Choosing N-representability conditions beyond P, Q and G: 8 electrons in 8 orbitals of para-benzyne

para-benzyne (C₆H₄, SMILES [c]1cc[c]cc1, with its heavy atoms numbered from the left). It lies in the yz plane. Bond lengths in Å: C1–C2, C3–C4, C4–C5, C1–C6 1.34; C2–C3, C5–C6 1.45. We keep 8 electrons in 8 atom-centred combinations of RHF/6-31G* orbitals, and freeze the other 32. They are 1 = p(C3), 2 = p(C4), 3 = p(C5), 4 = p(C1), 5 = p(C2), 6 = p(C6), 7 = sp(C1), 8 = sp(C4).

H = Σ h_pq E_pq + ½ Σ (pq|rs)(E_pq E_rs − δ_qr E_ps), where E_pq = a_p†a_q + b_p†b_q, and a and b annihilate up and down electrons. Our bounds are for this finite model, defined by these rounded integrals, with h_pq = h_qp, (pq|rs) = (qp|rs) = (rs|pq) and all others zero. Repulsion integrals under 2 were replaced by their mean field. All energies are in millihartree.
h11 = −2123, h22 = −2279, h33 = −2123, h44 = −2279, h55 = −2123, h66 = −2123, h77 = −2269, h88 = −2269, h12 = −135, h13 = 6, h14 = 5, h15 = −110, h16 = −11, h23 = −135, h24 = −14, h25 = 5, h26 = 5, h34 = 5, h35 = −11, h36 = −110, h45 = −135, h46 = −135, h56 = 6, h78 = 29
(11|11) = 627, (11|22) = 336, (11|33) = 209, (11|44) = 208, (11|55) = 319, (11|66) = 181, (11|77) = 222, (11|88) = 309, (22|22) = 641, (22|33) = 336, (22|44) = 186, (22|55) = 208, (22|66) = 208, (22|77) = 196, (22|88) = 516, (33|33) = 627, (33|44) = 208, (33|55) = 181, (33|66) = 319, (33|77) = 222, (33|88) = 309, (44|44) = 641, (44|55) = 336, (44|66) = 336, (44|77) = 516, (44|88) = 196, (55|55) = 627, (55|66) = 209, (55|77) = 309, (55|88) = 222, (66|66) = 627, (66|77) = 309, (66|88) = 222, (77|77) = 539, (77|88) = 204, (88|88) = 539
(12|12) = 5, (15|15) = 5, (17|17) = 3, (18|18) = 3, (23|23) = 5, (28|28) = 34, (36|36) = 5, (37|37) = 3, (38|38) = 3, (45|45) = 5, (46|46) = 5, (47|47) = 34, (57|57) = 3, (58|58) = 3, (67|67) = 3, (68|68) = 3, (78|78) = 2
(11|12) = −8, (11|13) = 3, (11|14) = 2, (11|15) = −10, (11|16) = 4, (11|23) = −4, (11|25) = 2, (11|45) = −3, (11|78) = 9, (22|12) = −9, (22|13) = 2, (22|15) = −3, (22|23) = −9, (22|24) = 2, (22|25) = 2, (22|26) = 2, (22|36) = −3, (22|78) = 5, (33|12) = −4, (33|13) = 3, (33|23) = −8, (33|26) = 2, (33|34) = 2, (33|35) = 4, (33|36) = −10, (33|46) = −3, (33|78) = 9, (44|14) = 2, (44|15) = −3, (44|24) = 2, (44|34) = 2, (44|36) = −3, (44|45) = −9, (44|46) = −9, (44|56) = 2, (44|78) = 5, (55|12) = −3, (55|14) = 2, (55|15) = −10, (55|25) = 2, (55|35) = 4, (55|45) = −8, (55|46) = −4, (55|56) = 3, (55|78) = 9, (66|16) = 4, (66|23) = −3, (66|26) = 2, (66|34) = 2, (66|36) = −10, (66|45) = −4, (66|46) = −8, (66|56) = 3, (66|78) = 9, (77|15) = −3, (77|24) = 2, (77|36) = −3, (77|45) = −10, (77|46) = −10, (77|56) = 2, (77|78) = 4, (88|12) = −10, (88|13) = 2, (88|15) = −3, (88|23) = −10, (88|24) = 2, (88|36) = −3, (88|78) = 4
(18|28) = −3, (27|28) = −2, (28|38) = −3, (47|48) = −2, (47|57) = −3, (47|67) = −3

How cheaply can we bound the energy E of the lowest singlet to within 2? The variational 2-RDM (two-electron reduced density matrix) lower bound, or bootstrap, is a semidefinite program. Its unknowns are the one- and two-body moments (expectation values), and it minimizes ⟨H⟩ under conditions that the true state meets. The moments that it finds, the minimizer, need not be those of any state. They can be taken real, and averaged over spin rotations and the changes of orbitals' signs that leave H unchanged. We start with the sum rules ⟨N⟩ = 8, ⟨E_pq N⟩ = 8⟨E_pq⟩ and ⟨S²⟩ = 0, and with ⟨O†O⟩ ≥ 0 for every O that removes two electrons (the P condition), adds two (Q) or moves one (G). At each step we try further conditions, going on to larger ones, up to a limit, if none gains much. We shortlist them by their results, and from that list keep the cheapest that meets the target, or else the cheapest that gains at least half as much as the best.

For orbital 1, say, α1 = a1†a1, β1 = b1†b1, α1′ = 1 − α1, n1 = E11, q1 = n1 − 1, S1 is its spin, and s1 projects on single occupation. A configuration lists the number of electrons in each orbital. The upper bound comes from a trial state, here the lowest singlet eigenvector, at −10961.05. Its main configurations, with their weights rounded down, are 11111111 18.0%, 20111111 2.9%, 10211111 2.9%, 11102111 2.9%, 11101211 2.9%, 11121011 2.3%. Numbers are computed in floating point unless they are called proved. Proved bounds are rounded outwards. Unproved energies and gains can be off by 1 in their last digit, as we round them so that they add up. Working uses the printed numbers, an expectation value given without working uses the unrounded moments, and a 0 may be a small number rounded.

Step 1. P, Q and G give −10988.17, which leaves a gap of 27.12. We show a few of the moments, rounded, in units of 10⁻³. We mostly pick ones that differ a lot from the trial state's, or that a test below depends on.
moment | meaning | trial state | minimizer
q2q8 | excess electrons in p(C4) times excess electrons in sp(C4) | −44 | −79
q4q8 | excess electrons in p(C1) times excess electrons in sp(C4) | 43 | 78
S1·S7 | spin correlation of p(C3) and sp(C1) | 25 | −12
S2·S8 | spin correlation of p(C4) and sp(C4) | 37 | 64
S3·S7 | spin correlation of p(C5) and sp(C1) | 25 | −12
S4·S7 | spin correlation of p(C1) and sp(C1) | 37 | 64
E82² | a pair from p(C4) to sp(C4) | −9 | −46
Against the trial state, the minimizer changes the terms of H that move no electrons by −41.4. Among the others, it saves most on moving a pair from p(C4) to sp(C4) (−1.2), then a pair from p(C1) to sp(C1) (−1.2).

To find the numbered tests, we scan thousands of simple inequalities at the minimizer, and pick a few that it breaks, favouring short ones with a large estimated gain.

Erdahl's T1 condition is ⟨O†O + OO†⟩ ≥ 0 for any sum O of products of three annihilators. The three-body terms cancel.
(1) This tests the spins and occupations of p(C4), sp(C1) and sp(C4) with the T1 operators u = b2a7a8 and v = a2a7b8, writing (u,v) for ⟨u†v + vu†⟩.
(u,u) = ⟨β2α7α8 + β2′α7′α8′⟩ = ⟨1 − β2 − α7 − α8 + β2α7 + β2α8 + α7α8⟩ = 1000 − 477 − 500 − 500 + 280 + 197 + 2 = 2
(v,v) = ⟨α2α7β8 + α2′α7′β8′⟩ = ⟨1 − α2 − α7 − β8 + α2α7 + α2β8 + α7β8⟩ = 1000 − 477 − 500 − 500 + 237 + 197 + 393 = 350
(u,v) = ⟨−a2†b8†b2a8⟩ = 43
For O = 8u − v, (O,O) = 64(2) + 350 − 16(43) = −210, which is impossible. The trial state gives 246. Mixing in 210/456 ≈ 46% of the trial state would repair it, so alone it can close at most that much of the gap.

T2 is like T1, but for products of a creator followed by two annihilators.
(2) This tests the amplitude for moving a pair from p(C1) to sp(C1) with the T2 operators u = a4†a7a8, v = b4†a7b8 and w = b7†b4a8.
(u,u) = ⟨α4′α7α8 + α4α7′α8′⟩ = ⟨α4 − α4α7 − α4α8 + α7α8⟩ = 477 − 240 − 237 + 2 = 2
(v,v) = ⟨β4′α7β8 + β4α7′β8′⟩ = ⟨β4 − β4α7 − β4β8 + α7β8⟩ = 477 − 197 − 237 + 393 = 436
(w,w) = ⟨β4β7′α8 + β4′β7α8′⟩ = ⟨β7 − β4β7 + β4α8 − β7α8⟩ = 500 − 240 + 280 − 393 = 147
(u,v) = ⟨a4†b8†b4a8⟩ = 43
(u,w) = ⟨a7†b7†b4a4⟩ = −23
(v,w) = 0
For O = 8u − v + w, (O,O) = 64(2) + 436 + 147 − 16(43) + 16(−23) − 2(0) = −345, which is impossible. The trial state gives 326.

T2′ extends T2 by letting each of its two squares add its own single annihilators, on any of the same orbitals, to O. Braces limit O to some orbitals. Three sets in braces give the orbitals for each of O's three factors. We can ask that a few orbitals have a positive reduced density matrix, with only the electron numbers and spins that the other orbitals can complete. Its higher moments are new unknowns, shared with any other condition on those orbitals. Three-positivity is ⟨O†O⟩ ≥ 0 for every O with terms of degree one and three, with the three-body moments as new unknowns.
A condition's cost is its number of Lagrange multipliers: one for an equation or inequality, and r(r + 1)/2 for each spin block with r rows, which makes 6304 for P, Q and G. Its least eigenvalue is that of its matrix at the current minimizer, in the moments' units, with a row for each distinct product of operators. Its gain is the rise in the bound when we add it and solve again. A density matrix has a row for each allowed state. Higher moments are chosen to make the least eigenvalue as large as possible, even where kept conditions share them.
To search for good orbitals for a type of condition, we estimate the gains of many choices, solve with up to three of the most promising, and list the best. Other candidates may just take the orbitals of a numbered test. In all we solve with 14 conditions, and list 9.
condition | cost | least eigenvalue | gain
(1) alone | 1 | – | 0.23
density matrix of {4,7,8} | 105 | −0.93 | 1.71
T1 on {2,4,7,8} | 220 | −8.3 | 1.03
(2) for every choice of orbitals | 336 | – | 0.75
(1) for every choice of orbitals | 336 | – | 0.26
T2′ on {4,7,8} | 606 | −10 | 1.03
density matrix of {1,4,5,6} | 945 | −0.27 | 4.35
T2′ on {2,5,6,8}†{7}{2,5,6,8} | 1039 | −20 | 1.63
three-positivity on {4,7,8} | 1094 | −6.1 | 1.49
We keep the density matrix of {1,4,5,6}, and the gap falls to 22.77.

Step 2.
moment | meaning | trial state | minimizer
s7 | sp(C1) singly occupied | 809 | 795
q4q7 | excess electrons in p(C1) times excess electrons in sp(C1) | −44 | −70
S4·S7 | spin correlation of p(C1) and sp(C1) | 37 | 73
S4·S8 | spin correlation of p(C1) and sp(C4) | −41 | −84
E74² | a pair from p(C1) to sp(C1) | −9 | −46

(3) This tests the spins and occupations of p(C1), sp(C1) and sp(C4) with the T2 operators u = b7†a7a8, v = b4†a4a8 and w = b2†a2a8.
(u,u) = ⟨α7β7′α8 + α7′β7α8′⟩ = ⟨β7 − α7β7 + α7α8 − β7α8⟩ = 501 − 103 + 4 − 396 = 6
(v,v) = ⟨α4β4′α8 + α4′β4α8′⟩ = ⟨β4 − α4β4 + α4α8 − β4α8⟩ = 476 − 164 + 227 − 283 = 256
(w,w) = ⟨α2β2′α8 + α2′β2α8′⟩ = ⟨β2 − α2β2 + α2α8 − β2α8⟩ = 477 − 164 + 242 − 198 = 357
(u,v) = ⟨−a4†b7†b4a7⟩ = 49
(u,w) = ⟨−a2†b7†b2a7⟩ = −49
(v,w) = ⟨−a2†b4†b2a4⟩ = −25
For O = 11u − 2v + w, (O,O) = 121(6) + 4(256) + 357 − 44(49) + 22(−49) − 4(−25) = −1027, which is impossible. The trial state gives 544.

(4) This tests the amplitude for moving an electron from p(C5) to p(C1) with the T1 operators u = a4a7a8 and v = a3a7a8.
(u,u) = ⟨α4α7α8 + α4′α7′α8′⟩ = ⟨1 − α4 − α7 − α8 + α4α7 + α4α8 + α7α8⟩ = 1000 − 476 − 501 − 500 + 245 + 227 + 4 = −1, which is already impossible
(v,v) = ⟨α3α7α8 + α3′α7′α8′⟩ = ⟨1 − α3 − α7 − α8 + α3α7 + α3α8 + α7α8⟩ = 1000 − 511 − 501 − 500 + 259 + 252 + 4 = 3
(u,v) = ⟨−a4†a3 + a4†a3α7 + a4†a3α8⟩ = −(−5) + 1 + (−2) = 4
For O = 2u − v, (O,O) = 4(−1) + 3 − 4(4) = −17, which is impossible. The trial state gives 4.2.

We solve with 17 conditions, and list 11.
condition | cost | least eigenvalue | gain
(3) with any coefficients | 6 | −9.5 | 0.77
T1 on {7}{8}{3,4} | 13 | −3.9 | 0.34
T2′ on {1,2} | 81 | 28 | 0.00
T2 on {2,4,7}†{8}{2,4,7} | 216 | −9.5 | 0.77
T1 on {3,4,7,8} | 220 | −3.9 | 0.45
T2′ on {1,3,5,6}†{8}{7,8} | 310 | −14 | 0.45
density matrix of {2,3,4,6} | 945 | −0.16 | 3.81
T2 on {1,3,4,6,7,8}†{8}{3,4,7,8} | 1074 | −11 | 1.35
T2 on {1,3,4,6,7,8}†{8}{1,3,4,7,8} | 1785 | −13 | 1.59
T1 on {1,2,3,4,5,6} | 2695 | −15 | 7.26
T2′ on {2,4,7,8} | 2928 | −19 | 2.45
We keep the density matrix of {2,3,4,6}, and the gap falls to 18.96.

Step 3.
moment | meaning | trial state | minimizer
S1·S8 | spin correlation of p(C3) and sp(C4) | −26 | 4
S4·S7 | spin correlation of p(C1) and sp(C1) | 37 | 68
S4·S8 | spin correlation of p(C1) and sp(C4) | −41 | −74
E74² | a pair from p(C1) to sp(C1) | −9 | −41
E71E37 | electrons from p(C3) to sp(C1) and from sp(C1) to p(C5) | −6 | −77

(5) This tests the amplitude for moving an electron from p(C3) to p(C5) with the T2 operators u = b7†a7a8, v = b4†a4a8, w = b1†a3a8 and x = b3†a1a8.
(u,u) = ⟨α7β7′α8 + α7′β7α8′⟩ = ⟨β7 − α7β7 + α7α8 − β7α8⟩ = 501 − 101 + 3 − 398 = 5
(v,v) = ⟨α4β4′α8 + α4′β4α8′⟩ = ⟨β4 − α4β4 + α4α8 − β4α8⟩ = 476 − 166 + 229 − 279 = 260
(w,w) = ⟨β1′α3α8 + β1α3′α8′⟩ = ⟨β1 − β1α3 − β1α8 + α3α8⟩ = 512 − 250 − 254 + 252 = 260
(x,x) = ⟨α1β3′α8 + α1′β3α8′⟩ = ⟨β3 − α1β3 + α1α8 − β3α8⟩ = 511 − 250 + 257 − 258 = 260
(u,v) = ⟨−a4†b7†b4a7⟩ = 46
(u,w) = ⟨−a3†b7†b1a7⟩ = 30
(u,x) = ⟨−a7†b3†b7a1⟩ = 30
(v,w) = ⟨−a3†b4†b1a4⟩ = −16
(v,x) = ⟨−a4†b3†b4a1⟩ = −16
(w,x) = ⟨−a3†b3†b1a1⟩ = 10
For O = 12u − 2v − w − x, (O,O) = 144(5) + 4(260) + 260 + 260 − 48(46) − 24(30) − 24(30) + 4(−16) + 4(−16) + 2(10) = −1476, which is impossible. The trial state gives 939.

We solve with 7 conditions, and list 5.
condition | cost | least eigenvalue | gain
(5) with any coefficients | 10 | −11 | 0.46
T2′ on {1,2,8}†{7,8}{2,7,8} | 573 | −7.2 | 0.50
T2 on {1,3,4,7}†{8}{1,3,4,7} | 664 | −12 | 0.85
three-positivity on {4,7,8} | 1094 | −5.9 | 1.02
T1 on {1,2,3,4,5,6} | 2695 | −11 | 4.54
We keep T1 on {1,2,3,4,5,6}, and the gap falls to 14.42.

Step 4.
moment | meaning | trial state | minimizer
S1·S7 | spin correlation of p(C3) and sp(C1) | 25 | 2
S1·S8 | spin correlation of p(C3) and sp(C4) | −26 | 1
S2·S8 | spin correlation of p(C4) and sp(C4) | 37 | 62
S4·S8 | spin correlation of p(C1) and sp(C4) | −41 | −68
E74² | a pair from p(C1) to sp(C1) | −9 | −37
Against the trial state, the minimizer changes the terms of H that move no electrons by −24.6. Among the others, it saves most on moving a pair from p(C1) to sp(C1) (−0.9), then a pair from p(C4) to sp(C4) (−0.9).

(6) This tests the spins and occupations of p(C1), sp(C1) and sp(C4) with the T2 operators u = b8†a7a8, v = b2†a2a7, w = b4†a4a7 and x = b5†a5a7.
(u,u) = ⟨α7α8β8′ + α7′α8′β8⟩ = ⟨β8 + α7α8 − α7β8 − α8β8⟩ = 500 + 2 − 400 − 100 = 2
(v,v) = ⟨α2β2′α7 + α2′β2α7′⟩ = ⟨β2 − α2β2 + α2α7 − β2α7⟩ = 477 − 166 + 233 − 275 = 269
(w,w) = ⟨α4β4′α7 + α4′β4α7′⟩ = ⟨β4 − α4β4 + α4α7 − β4α7⟩ = 476 − 166 + 244 − 201 = 353
(x,x) = ⟨α5β5′α7 + α5′β5α7′⟩ = ⟨β5 − α5β5 + α5α7 − β5α7⟩ = 512 − 181 + 253 − 257 = 327
(u,v) = ⟨a2†b8†b2a8⟩ = −41
(u,w) = ⟨a4†b8†b4a8⟩ = 45
(u,x) = ⟨a5†b8†b5a8⟩ = −3
(v,w) = ⟨−a2†b4†b2a4⟩ = −39
(v,x) = ⟨−a2†b5†b2a5⟩ = 32
(w,x) = ⟨−a4†b5†b4a5⟩ = −166
For O = 15u + 2v − 2w − x, (O,O) = 225(2) + 4(269) + 4(353) + 327 + 60(−41) − 60(45) − 30(−3) − 8(−39) − 4(32) + 4(−166) = −2285, which is impossible. The trial state gives 819.

Doublet or quartet limits O to that spin.
We solve with 15 conditions, and list 10.
condition | cost | least eigenvalue | gain
(6) with any coefficients | 10 | −10 | 1.08
T2 on {2,4,5,8}†{7}{2,4,5,8} | 664 | −10 | 1.28
T1 on {1,2,4,7,8} | 875 | −7.8 | 0.73
density matrix of {2,4,7,8} | 945 | −0.26 | 3.30
T2 on {1,2,6,7,8}†{2,7,8}{4,7,8} | 2950 | −9.9 | 1.03
quartet T2 on {1,3,4,7}†{1,3,4,5,6,7,8}{2,3,4,5,6,7,8} | 6328 | −16 | 1.96
T1 on {1,2,3,4,5,7,8} | 6958 | −11 | 2.59
T2′ on {1,2,4,7,8} | 10455 | −23 | 2.83
all of T1 | 15792 | −13 | 4.50
T2 on {1,2,3,4,7,8}†{5,7,8}{1,2,3,4,7} | 18795 | −17 | 2.65
We keep the density matrix of {2,4,7,8}, and the gap falls to 11.12.

Step 5. The unit is now 10⁻⁴.
moment | meaning | trial state | minimizer
S1·S7 | spin correlation of p(C3) and sp(C1) | 247 | −62
S1·S8 | spin correlation of p(C3) and sp(C4) | −262 | 46
S6·S8 | spin correlation of p(C6) and sp(C4) | 247 | 50
E74² | a pair from p(C1) to sp(C1) | −94 | −347
E82² | a pair from p(C4) to sp(C4) | −94 | −345

We solve with 9 conditions, and list 6.
condition | cost | least eigenvalue | gain
density matrix of {1,2,4,5} | 945 | −0.50 | 1.02
T2 on {1,2,4,5,7,8}†{1,7,8}{5,7,8} | 4236 | −38 | 0.00
three-positivity on {1,2,4,5} | 5732 | −14 | 0.63
all of T1 | 15792 | −223 | 1.76
T2 on {1,2,3,4,6,7,8}†{7,8}{1,2,3,4,5,6,7,8} | 23492 | −323 | 2.16
T2′ on {1,2,3,4,5,6,7,8}†{7,8}{1,2,3,4,5,6,7,8} | 34380 | −581 | 2.85
We keep all of T1, and the gap falls to 9.36.

Step 6.
moment | meaning | trial state | minimizer
S1·S7 | spin correlation of p(C3) and sp(C1) | 247 | 104
S1·S8 | spin correlation of p(C3) and sp(C4) | −262 | −112
S5·S8 | spin correlation of p(C2) and sp(C4) | 247 | 120
E42 | an electron from p(C4) to p(C1) | −2496 | −2408
E74² | a pair from p(C1) to sp(C1) | −94 | −151

We solve with 5 conditions, and list 4.
condition | cost | least eigenvalue | gain
density matrix of {1,2,3,5} | 945 | −0.22 | 0.30
T2′ on {1,2,3,6,7,8}†{2,3,7,8}{1,2,3,7,8} | 14076 | −16 | 0.06
T2′ on {1,2,4,5,6,7} | 30201 | −50 | 1.70
T2′ on {1,2,3,4,5,6,7,8}†{7,8}{1,2,3,4,5,6,7,8} | 34380 | −180 | 2.22
We keep T2′ on {1,2,4,5,6,7}, and the gap falls to 7.66.

Step 7.
moment | meaning | trial state | minimizer
S2·S7 | spin correlation of p(C4) and sp(C1) | −411 | −508
S2·S8 | spin correlation of p(C4) and sp(C4) | 366 | 455
S4·S8 | spin correlation of p(C1) and sp(C4) | −411 | −489
E42 | an electron from p(C4) to p(C1) | −2496 | −2417
E53 | an electron from p(C5) to p(C2) | −3021 | −2937
Against the trial state, the minimizer changes the terms of H that move no electrons by −14.3. Among the others, it saves most on moving an electron from p(C4) to p(C1) (−0.1), then an electron from p(C5) to p(C2) (−0.1), then a pair from p(C1) to sp(C1) (−0.1).

We solve with 5 conditions, and list 4.
condition | cost | least eigenvalue | gain
density matrix of {1,2,3,5} | 945 | −0.21 | 0.20
T2′ on {1,2,3,6,8} | 10455 | −29 | 0.45
T2′ on {1,2,3,4,5,6,7,8}†{7,8}{1,2,3,4,5,6,7,8} | 34380 | −168 | 2.12
T2′ on {1,2,3,5,6,7,8}†{1,2,3,5,7}{1,2,3,7,8} | 37443 | −67 | 1.39
We keep T2′ on {1,2,3,4,5,6,7,8}†{7,8}{1,2,3,4,5,6,7,8}, and the gap falls to 5.54.

Step 8.
moment | meaning | trial state | minimizer
S2·S7 | spin correlation of p(C4) and sp(C1) | −411 | −476
S2·S8 | spin correlation of p(C4) and sp(C4) | 366 | 454
S3·S8 | spin correlation of p(C5) and sp(C4) | −262 | −325
E74² | a pair from p(C1) to sp(C1) | −94 | −166
E82² | a pair from p(C4) to sp(C4) | −94 | −177

condition | cost | least eigenvalue | gain
T2′ on {1,2,3,6,8} | 10455 | −29 | 0.44
T2′ on {1,2,3,4,6}†{1,2,3,4,5}{1,3,4,5,6} | 19503 | −35 | 0.67
T2 on {1,2,3,4,5,6} | 27531 | −20 | 0.43
T2′ on {1,2,3,5,6,7,8}†{1,2,3,5,7}{1,2,3,7,8} | 37443 | −62 | 1.07
We keep T2′ on {1,2,3,4,6}†{1,2,3,4,5}{1,3,4,5,6}, and the gap falls to 4.87.

We stop here, at our limit of eight steps.

These eight additions cost 105406, and fall short of the target. Leaving out each addition in turn would lose 0.00, 0.12, 0.00, 0.02, 0.40, 0.91, 2.08 and 0.67. For comparison, P, Q and G would leave 10.97 with all of T1 at a cost of 15792, or 2.05 with all of T2′ at a cost of 164856.

For the conditions that we kept, the Lagrange multipliers write H as a constant plus terms with nonnegative expectation values (a sum-of-squares certificate, too long to print). Rounding them and the trial state, checking in exact arithmetic and rounding the result outwards proves −10965.92 ≤ E ≤ −10961.04.
Evaluating the certificate in the trial state shows where the remaining gap is, rounded so as to add up: 0.10 in P, 0.13 in Q, 1.07 in G, 0.01 in the density matrix of {1,4,5,6}, 0.18 in the density matrix of {2,3,4,6}, 0.06 in the density matrix of {2,4,7,8}, 0.81 in all of T1, 0.82 in T2′ on {1,2,4,5,6,7}, 0.89 in T2′ on {1,2,3,4,5,6,7,8}†{7,8}{1,2,3,4,5,6,7,8} and 0.80 in T2′ on {1,2,3,4,6}†{1,2,3,4,5}{1,3,4,5,6}. The other condition has under 0.01.